The curvature of the energy in N for hard-core bosons on a graph of five sites and seven bonds

The bonds ⟨ij⟩ are 1–2, 1–3, 2–3, 2–4, 2–5, 3–4, 3–5. N bosons, at most one to a site, have H = Σ [V nᵢnⱼ − t(bᵢ†bⱼ + bⱼ†bᵢ)]. With E(N) the lowest eigenvalue, is G = E(N + 1) + E(N − 1) − 2E(N) positive?
  (a) N = 3; t = 1 on 2–3 and 2 elsewhere; V = −2 on 2–3 and 3 elsewhere
  (b) N = 3; t = 1; V = 8 on 2–3 and −4 elsewhere
  (c) N = 3; t = 3; V = 2

Bounds are rounded outwards (lower ones down, upper ones up). Percentages come from the rounded numbers as printed.

(a) Take N = 2. No off-diagonal element is positive, so by Perron–Frobenius some ground state is nonnegative and has every symmetry. Up to the site permutations (1 4 5), (1 4) and (2 3), the amplitudes (with their weights) are ψ₁ on 11000 (6), ψ₂ on 10010 (3), ψ₃ on 01100 (1). The weight w counts the configurations that share an amplitude. H is symmetric for the squared norm Σ wψ², and ⟨H⟩ = Σ wψ(Hψ)/Σ wψ². On the amplitudes, H acts as
  (Hψ)₁ = 2ψ₁ − 4ψ₂ − 2ψ₃
  (Hψ)₂ = −8ψ₁
  (Hψ)₃ = −12ψ₁ − 2ψ₃
For any positive ψ, the lowest level is a weighted average of the entry-by-entry ratios Hψ/ψ, as the overlap of ψ with that nonnegative ground state shows. So the least ratio is a lower bound (Barta), while ⟨H⟩ is an upper bound. ψ = (17, 19, 40) gives Hψ = (−122, −136, −284), with ratios of about −7.18, −7.16, −7.1. The least gives E(2) ≥ −122/17 ≥ −7.1765, and ⟨H⟩ = (−12444 − 7752 − 11360)/(1734 + 1083 + 1600) = −4508/631 ≤ −7.1442.

Take N = 3. The amplitudes (with their weights) are ψ₁ on 11100 (3), ψ₂ on 11010 (6), ψ₃ on 10011 (1). Now
  (Hψ)₁ = 4ψ₁ − 8ψ₂
  (Hψ)₂ = −4ψ₁ + 5ψ₂ − 2ψ₃
  (Hψ)₃ = −12ψ₂
ψ = (7, 7, 19) gives Hψ = (−28, −31, −84), with ratios of about −4, −4.43, −4.42. The least gives E(3) ≥ −31/7 ≥ −4.4286, and ⟨H⟩ = (−588 − 1302 − 1596)/(147 + 294 + 361) = −1743/401 ≤ −4.3466.

Take N = 4. The amplitudes (with their weights) are ψ₁ on 11110 (3), ψ₂ on 11011 (2). Now
  (Hψ)₁ = 10ψ₁ − 4ψ₂
  (Hψ)₂ = −6ψ₁ + 8ψ₂
ψ = (2, 3) gives Hψ = (8, 12), and the ratios are all equal, so E(4) = 4.

Hence G ≥ 4 − 7.1765 − 2·(−4.3466) = 5.5167 and G ≤ 4 − 7.1442 − 2·(−4.4286) = 5.713, a range of 3.5% of the uncertified numerical value 5.555. So G > 0, and at any chemical potential μ strictly between 2.8299 and 8.3466, E − μN is lower at N = 3 than at 2 or 4.

(b) Take N = 2. Up to the site permutations (1 4 5), (1 4) and (2 3), the amplitudes (with their weights) are ψ₁ on 11000 (6), ψ₂ on 10010 (3), ψ₃ on 01100 (1). Now
  (Hψ)₁ = −5ψ₁ − 2ψ₂ − ψ₃
  (Hψ)₂ = −4ψ₁
  (Hψ)₃ = −6ψ₁ + 8ψ₃
ψ = (38, 23, 16) gives Hψ = (−252, −152, −100), with ratios of about −6.63, −6.61, −6.25. The least gives E(2) ≥ −126/19 ≥ −6.6316, and ⟨H⟩ = (−57456 − 10488 − 1600)/(8664 + 1587 + 256) ≤ −6.6188.

Take N = 3. The amplitudes (with their weights) are ψ₁ on 11100 (3), ψ₂ on 11010 (6), ψ₃ on 10011 (1). Now
  (Hψ)₁ = −4ψ₂
  (Hψ)₂ = −2ψ₁ − 9ψ₂ − ψ₃
  (Hψ)₃ = −6ψ₂
ψ = (12, 31, 18) gives Hψ = (−124, −321, −186), with ratios of about −10.33, −10.35, −10.33. The least gives E(3) ≥ −321/31 ≥ −10.3549, and ⟨H⟩ = (−4464 − 59706 − 3348)/(432 + 5766 + 324) ≤ −10.3523.

Take N = 4. The amplitudes (with their weights) are ψ₁ on 11110 (3), ψ₂ on 11011 (2). Now
  (Hψ)₁ = −8ψ₁ − 2ψ₂
  (Hψ)₂ = −3ψ₁ − 13ψ₂
ψ = (1, 3) gives Hψ = (−14, −42), and the ratios are all equal, so E(4) = −14.

Hence G ≥ −14 − 6.6316 − 2·(−10.3523) = 0.073 and G ≤ −14 − 6.6188 − 2·(−10.3549) = 0.091, a range of 21% of the numerical value 0.0856. So G > 0, and at any chemical potential μ strictly between −3.7207 and −3.6477, E − μN is lower at N = 3 than at 2 or 4.

(c) Take N = 2. Up to the site permutations (1 4 5), (1 4) and (2 3), the amplitudes (with their weights) are ψ₁ on 11000 (6), ψ₂ on 10010 (3), ψ₃ on 01100 (1). Now
  (Hψ)₁ = −ψ₁ − 6ψ₂ − 3ψ₃
  (Hψ)₂ = −12ψ₁
  (Hψ)₃ = −18ψ₁ + 2ψ₃
ψ = (17, 18, 23) gives Hψ = (−194, −204, −260), with ratios of about −11.41, −11.33, −11.30. The least gives E(2) ≥ −194/17 ≥ −11.4118, and ⟨H⟩ = (−19788 − 11016 − 5980)/(1734 + 972 + 529) ≤ −11.3706.

Take N = 3. The amplitudes (with their weights) are ψ₁ on 11100 (3), ψ₂ on 11010 (6), ψ₃ on 10011 (1). Now
  (Hψ)₁ = 6ψ₁ − 12ψ₂
  (Hψ)₂ = −6ψ₁ + ψ₂ − 3ψ₃
  (Hψ)₃ = −18ψ₂
ψ = (8, 10, 19) gives Hψ = (−72, −95, −180), with ratios of about −9, −9.5, −9.47. The least gives E(3) ≥ −19/2 = −9.5, and ⟨H⟩ = (−1728 − 5700 − 3420)/(192 + 600 + 361) ≤ −9.4084.

Take N = 4. The amplitudes (with their weights) are ψ₁ on 11110 (3), ψ₂ on 11011 (2). Now
  (Hψ)₁ = 10ψ₁ − 6ψ₂
  (Hψ)₂ = −9ψ₁ + 3ψ₂
ψ = (16, 31) gives Hψ = (−26, −51), with ratios of about −1.625, −1.65. The least gives E(4) ≥ −51/31 ≥ −1.6452, and ⟨H⟩ = (−1248 − 3162)/(768 + 1922) = −441/269 ≤ −1.6394.

Hence G ≥ −1.6452 − 11.4118 − 2·(−9.4084) = 5.7598 and G ≤ −1.6394 − 11.3706 − 2·(−9.5) = 5.99, a range of 4.0% of the numerical value 5.811. So G > 0, and at any chemical potential μ strictly between 2.0034 and 7.7632, E − μN is lower at N = 3 than at 2 or 4.